Borromean windows of AAABB and its parts, in Gaussian wells

Particles move in the three-dimensional continuum at zero total momentum, with H = Σkᵢpᵢ² + gΣxᵢⱼ v(rᵢⱼ), p = −i∇ and v(r) = −exp(−r²). Here k = ħ²/2m is 1 for A and 1/10 for B, and x is 1.5 for AA, 1 for AB and 0 for BB. Like particles are bosons. For AAA, AAB, ABB, AAAB, AABB and AAABB, numbered as written, bound the critical g above which H has negative spectrum. Which can be bound while none of their parts is?

Bounds are rounded outwards (lower ones down, upper ones up), which can only narrow a proved window. The table's ratios come from the printed bounds, and are also rounded outwards.

Counting nodes at zero energy shows that p² + gv first binds at g₀ ∈ [2.684, 2.6841]. So a pair binds at g₀(kᵢ + kⱼ)/x, which is in [3.578, 3.579] for AA and [2.952, 2.953] for AB.
If the kinetic energy T is at least Σaᵢⱼpᵢⱼ², with each pᵢⱼ conjugate to rᵢⱼ, then H ≥ 0 for g ≤ g₀ min(a/x). The naive shares (kᵢ + kⱼ)/(number of bodies − 1) drop each pair's overall motion, and Hall and Post's (kᵢ + kⱼ)(mᵢ + mⱼ)/Σm do not. Better still, take a simplex with squared edges Dᵢⱼ, put (Dⱼₗ − Dᵢₗ)/2Dᵢⱼ of each spectator's pₗ into pᵢⱼ, match T whenever pᵢ = −pⱼ and the rest vanish, and tune D until a is nearly proportional to x. Shares and their equations are exact rationals, used unrounded, and decimals of a/x are rounded down. In the other direction, a trial state has negative energy above g = ⟨T⟩/⟨−Σxv⟩.

AAA. For AA, the naive a/x = 2/3 gives 1.789, and Hall and Post's 8/9 gives 2.385. A Gaussian with ⟨r²⟩ ≈ 3.00 has ⟨T⟩ ≤ 3.001 and ⟨Σxv⟩ ≤ −0.8660, so its energy is negative from g = 3.466.

AAB. For AA and AB, the naive a/x = (2/3, 11/20) gives 1.476, and Hall and Post's (2/9, 1.008) gives only 0.596. Edges D₁₂ = 67 and D₁₃ = 45 give p₁₂ = (p₁ − p₂)/2 and p₁₃ = (p₁ − p₃)/2 − (11/45)p₂. Matching needs
a₁₂ + 1.1084 a₁₃ ≈ 2
(1/4) a₁₂ + 1.0653 a₁₃ ≈ 1.1
so T ≈ 1.156 p₁₂² + 0.7612 (p₁₃² + p₂₃²). Now a/x ≥ (0.7708, 0.7612), and nothing binds up to 2.043. A Gaussian with ⟨r²⟩ ≈ (3.85, 2.66) has ⟨T⟩ ≤ 1.965 and ⟨Σxv⟩ ≤ −0.6558, so its energy is negative from g = 2.997.

ABB. For AB, the naive a/x = 11/20 gives 1.476, and Hall and Post's 0.5761 gives 1.546. Edges D₁₂ = 14 and D₂₃ = 10 give p₁₂ = (p₁ − p₂)/2 − (1/7)p₃ and p₂₃ = (p₂ − p₃)/2. Matching needs
1.4133 a₁₂ + (1/4) a₂₃ ≈ 1.1
(25/98) a₁₂ + a₂₃ = 0.2
so T ≈ 0.7781 (p₁₂² + p₁₃²) + 0.001512 p₂₃². Now a/x ≥ 0.7780, and nothing binds up to 2.088. A Gaussian with ⟨r²⟩ ≈ (3.00, 2.15) has ⟨T⟩ ≤ 1.169 and ⟨Σxv⟩ ≤ −0.3848, so its energy is negative from g = 3.038.

AAAB. For AA and AB, the naive a/x = (4/9, 11/30) gives 0.984, and Hall and Post's (8/39, 0.9307) gives only 0.550. Edges D₁₂ = 47 and D₁₄ = 31 give p₁₂ = (p₁ − p₂)/2 and p₁₄ = (p₁ − p₄)/2 − (8/31)(p₂ + p₃). Matching needs
(3/2) a₁₂ + 1.1493 a₁₄ ≈ 2
(1/2) a₁₂ + 1.1171 a₁₄ ≈ 1.1
so T ≈ 0.8810 (p₁₂² + p₁₃² + p₂₃²) + 0.5904 (p₁₄² + p₂₄² + p₃₄²). Now a/x ≥ (0.5873, 0.5904), and nothing binds up to 1.576. A Gaussian with ⟨r²⟩ ≈ (3.64, 2.49) has ⟨T⟩ ≤ 3.236 and ⟨Σxv⟩ ≤ −1.400, so its energy is negative from g = 2.312.

AABB. For AA and AB, the naive a/x = (4/9, 11/30) gives 0.984, and Hall and Post's (4/33, 11/20) gives only 0.325. Edges D₁₂ = 60, D₁₃ = 42 and D₃₄ = 25 give p₁₂ = (p₁ − p₂)/2, p₁₃ = (p₁ − p₃)/2 − (3/14)p₂ − (17/84)p₄ and p₃₄ = (p₃ − p₄)/2. Matching needs
a₁₂ + (100/49) a₁₃ = 2
(1/4) a₁₂ + 1.5751 a₁₃ + (1/4) a₃₄ ≈ 1.1
0.3543 a₁₃ + a₃₄ ≈ 0.2
so T ≈ 0.8503 p₁₂² + 0.5633 (p₁₃² + p₁₄² + p₂₃² + p₂₄²) + 0.0004064 p₃₄². Now a/x ≥ (0.5668, 0.5633), and nothing binds up to 1.511. A Gaussian with ⟨r²⟩ ≈ (3.94, 2.80, 1.69) has ⟨T⟩ ≤ 2.295 and ⟨Σxv⟩ ≤ −1.040, so its energy is negative from g = 2.207.

AAABB. For AA and AB, the naive a/x = (1/3, 11/40) gives 0.738, and Hall and Post's (0.1159, 0.5260) gives only 0.311. Edges D₁₂ = 141, D₁₄ = 96 and D₄₅ = 52 give p₁₂ = (p₁ − p₂)/2, p₁₄ = (p₁ − p₄)/2 − (15/64)(p₂ + p₃) − (11/48)p₅ and p₄₅ = (p₄ − p₅)/2. Matching needs
(3/2) a₁₂ + 2.1572 a₁₄ ≈ 2
(1/2) a₁₂ + 1.6729 a₁₄ + (1/4) a₄₅ ≈ 1.1
0.4401 a₁₄ + a₄₅ ≈ 0.2
so T ≈ 0.6800 (p₁₂² + p₁₃² + p₂₃²) + 0.4543 (p₁₄² + p₁₅² + p₂₄² + p₂₅² + p₃₄² + p₃₅²) + (5.144×10⁻⁵) p₄₅². Now a/x ≥ (0.4533, 0.4543), and nothing binds up to 1.216. A Gaussian with ⟨r²⟩ ≈ (3.83, 2.66, 1.47) has ⟨T⟩ ≤ 3.502 and ⟨Σxv⟩ ≤ −1.968, so its energy is negative from g = 1.780.

Sums of correlated Gaussians (their number and time in brackets) give upper bounds. The last column is the critical g relative to the g at which one of the cluster's pairs first binds, so it is at most 1.
cluster | critical g ≥ | ≤, small basis | ≤, large basis | ratio
AAA | 2.385 | 2.844 (8, 0.1 s) | 2.841 (32, 1.7 s) | [0.666, 0.795]
AAB | 2.043 | 2.458 (8, 0.1 s) | 2.448 (32, 0.9 s) | [0.691, 0.830]
ABB | 2.088 | 2.471 (8, 0.1 s) | 2.467 (32, 0.7 s) | [0.707, 0.836]
AAAB | 1.576 | 2.009 (6, 0.1 s) | 1.998 (28, 1.9 s) | [0.533, 0.677]
AABB | 1.511 | 1.906 (10, 0.3 s) | 1.903 (48, 5.3 s) | [0.511, 0.645]
AAABB | 1.216 | 1.581 (6, 0.5 s) | 1.576 (28, 12 s) | [0.411, 0.534]
AAA is bound with no bound part for 2.841 < g ≤ 3.578. AAB is bound with no bound part for 2.448 < g ≤ 2.952. ABB is bound with no bound part for 2.467 < g ≤ 2.952. AAAB is bound with no bound part for 1.998 < g ≤ 2.043. AABB is bound with no bound part for 1.903 < g ≤ 2.043. AAABB has negative spectrum before any pair does, but AABB is only excluded up to 1.511, so which of them binds first is undecided.